Free energy of the hard-core lattice gas on the dice lattice

The infinite dice lattice has sites A, B and C in each cell (x,y). The bonds are A–B, A–B(−1,0), A–B(0,−1), B–C, B–C(−1,0), B–C(0,−1) and their translates, where a bare letter means cell 0. Each site holds n = 0 or 1 particles. The Boltzmann weight has a factor (1 − nᵢnⱼ) for each bond and (1/2)^nᵢ for each site. Z sums these weights on a box of N sites with free boundaries. Bound p = lim (ln Z)/N, which is −βf per site.

Bounds are rounded outwards (lower ones down, upper ones up). Gaps and percentages come from the printed numbers.

Give the states 0, 1 independent probabilities (2/3, 1/3) on A and C; (1, 0) on B, which breaks no exclusion. By Gibbs–Bogoliubov, p is at least any state's entropy plus its mean log weight, here 0.42434 + (2/9) ln(1/2), so p ≥ 0.2703.

Order the sites by y, then x, then letter, and write the weight as a product of one factor W per site, which depends on that site and on a few earlier ones, its shield. Summing over the last site turns its W into a number R(shield), and so on backwards, so each site multiplies Z by between min R and max R. Moving a positive factor from some sites in one W to their translates in another leaves p unchanged, and can make R more even. Each site is numbered 0, and its shield 1, 2, … is the first k of its list, but always includes those before the semicolon, with which it interacts.
A: B(−1,0), B(0,−1); C(−1,0), C(0,−1), B(1,−1), C(1,−1), B(2,−1), C(2,−1), C(−2,0), B(3,−1), B(−2,0), C(3,−1)
B: A, C(−1,0), C(0,−1); B(1,−1), C(1,−1), B(2,−1), B(−1,0), C(2,−1), C(−2,0), B(3,−1), B(−2,0), C(3,−1)
C: B; C(1,−1), B(2,−1), B(1,−1), C(2,−1), C(−1,0), B(3,−1), B(−1,0), C(3,−1), C(−2,0), B(4,−1), B(−2,0)
States that break an exclusion within the shield cannot occur, and are left out.

With nothing moved, only the sites that interact with site 0 matter.
A: W = (1 − n₀n₁)(1 − n₀n₂) · (1/2)^n₀, so R(00) = 1 + 1/2 = 3/2, R(01) = R(10) = R(11) = 1.
B: W = (1 − n₀n₁)(1 − n₀n₂)(1 − n₀n₃) · (1/2)^n₀, so R(000) = 1 + 1/2 = 3/2, and otherwise R = 1.
C: W = (1 − n₀n₁) · (1/2)^n₀, so R(0) = 1 + 1/2 = 3/2, R(1) = 1.
Hence 1 × 1 × 1 ≤ e^(3p) ≤ 3/2 × 3/2 × 3/2, and 0.000 ≤ p ≤ 0.406.

At k = 1, move factors from 1 of A to 0 of B; 2 of A to 0 of B; 1 of B to 0 of A; 2 of B to 0 of C; 3 of B to 0 of C and 1 of C to 0 of B.
A: W = (1 − n₀n₁)(1 − n₀n₂) · (1/2)^n₀ · (6/5)^(n₁ + n₂) · (13/14)^n₀, so R(00) = 1 + 13/28 = 41/28, R(01) = R(10) = 6/5, R(11) = 36/25.
B: W = (1 − n₀n₁)(1 − n₀n₂)(1 − n₀n₃) · (1/2)^n₀ · (5/6)^(2n₀) · (14/13)^(n₁ + n₂ + n₃) · (7/10)^n₀, so R(000) = 1 + 0.243 = 1.243, R(001) = R(010) = R(100) = 1.077, R(011) = R(101) = R(110) = 1.160, R(111) = 1.249.
C: W = (1 − n₀n₁) · (1/2)^n₀ · (13/14)^(2n₀) · (10/7)^n₁, so R(0) = 1 + 169/392 = 561/392, R(1) = 10/7.
Hence, rounding outwards, 6/5 × 1.076 × 10/7 ≤ e^(3p) ≤ 41/28 × 1.249 × 561/392, and 0.204 ≤ p ≤ 0.321.

At k = 4, move factors from 1 of A to 0 of B; 2 of A to 0 of B; 1 of B to 0 of A; 2 of B to 0 of C; 3 of B to 0 of C; 1 of C to 0 of B and 1,2 of A to 0,4 of B.
A: With the exclusion already obeyed on 1–3 and 2–4, W = (1 − n₀n₁)(1 − n₀n₂) · (1/2)^n₀ · (19/13)^(n₁ − n₁n₂ + n₂) · (13/14)^n₀, so R(0000) = R(0001) = R(0010) = R(0011) = 1 + 13/28 = 41/28, and otherwise R = 19/13.
B: With the exclusion already obeyed on 3–4, W = (1 − n₀n₁)(1 − n₀n₂)(1 − n₀n₃) · (1/2)^n₀ · (13/19)^(2n₀ − n₀n₄) · (14/13)^(n₁ + n₂ + n₃) · (7/10)^n₀, so R(0000) = 1 + 0.164 = 1.164, R(0001) = 1 + 0.239 = 1.239, R(0110) = R(1010) = R(1100) = R(1101) = 1.160, R(1110) = 1.249, and otherwise R = 1.077.
C: With the exclusion already obeyed on 2–3 and 2–4, W = (1 − n₀n₁) · (1/2)^n₀ · (13/14)^(2n₀) · (10/7)^n₁, so R(1000) = R(1001) = R(1010) = R(1011) = R(1100) = 10/7, and otherwise R = 561/392.
Hence, rounding outwards, 19/13 × 1.076 × 10/7 ≤ e^(3p) ≤ 41/28 × 1.249 × 561/392, and 0.269 ≤ p ≤ 0.321.

Next, arbitrary moved factors are optimized for each side separately, the lower one by a local search. The upper bound is then the Markov entropy decomposition, which replaces the entropy per site by that of a site given its shield. Gaps are relative to Δ ≈ 0.287, the midpoint of the best bounds.
k | shield states | p ≥ | p ≤ | gap/Δ | time
1 | 14 | 0.275 | 0.319 | 15% | 0.2 s
2 | 16 | 0.278 | 0.307 | 10% | 0.1 s
3 | 20 | 0.282 | 0.306 | 8.4% | 0.2 s
4 | 31 | 0.2857 | 0.2886 | 1.0% | 0.2 s
6 | 80 | 0.28727 | 0.28777 | 0.17% | 0.3 s
8 | 193 | 0.28738 | 0.28753 | 0.052% | 0.4 s
10 | 527 | 0.287434 | 0.287463 | 0.010% | 1 s
12 | 1,358 | 0.2874406 | 0.2874495 | 0.0031% | 5 s

Adding C(0,−1) for A, B(1,−1) for B and B(1,−1) for C at k = 4 divides the gap by 8.3, while adding C(−1,0) for A and B(2,−1) for C at k = 3 removes 17% of it. The Bethe approximation, 0.28685, lies 0.21% of Δ below the best lower bound. At k = 10, the upper bound is 0.406 with nothing moved, 0.3186 with one-site factors, 0.28979 with pairs, 0.287551 with triples, 0.287464 with four-site factors and 0.287463 with all.

The local distribution that attains the k = 12 upper bound has, uncertified, ⟨nᵢ⟩ = 0.207, against 0.222 in the product state. With the weight (1/2)^(nᵢ) changed to w^(nᵢ), w = 50/101 gives p ≤ 0.2854007 and w = 101/200 gives p ≤ 0.2895117. As p is convex in ln w, with slope ⟨nᵢ⟩, chords to p ≥ 0.2874406 prove 0.2050 ≤ ⟨nᵢ⟩ ≤ 0.2082, averaged over sites. For the entropy s = p − ⟨nᵢ⟩ ln(1/2) that means 0.4295 ≤ s ≤ 0.4318, out of ln 2 = 0.693.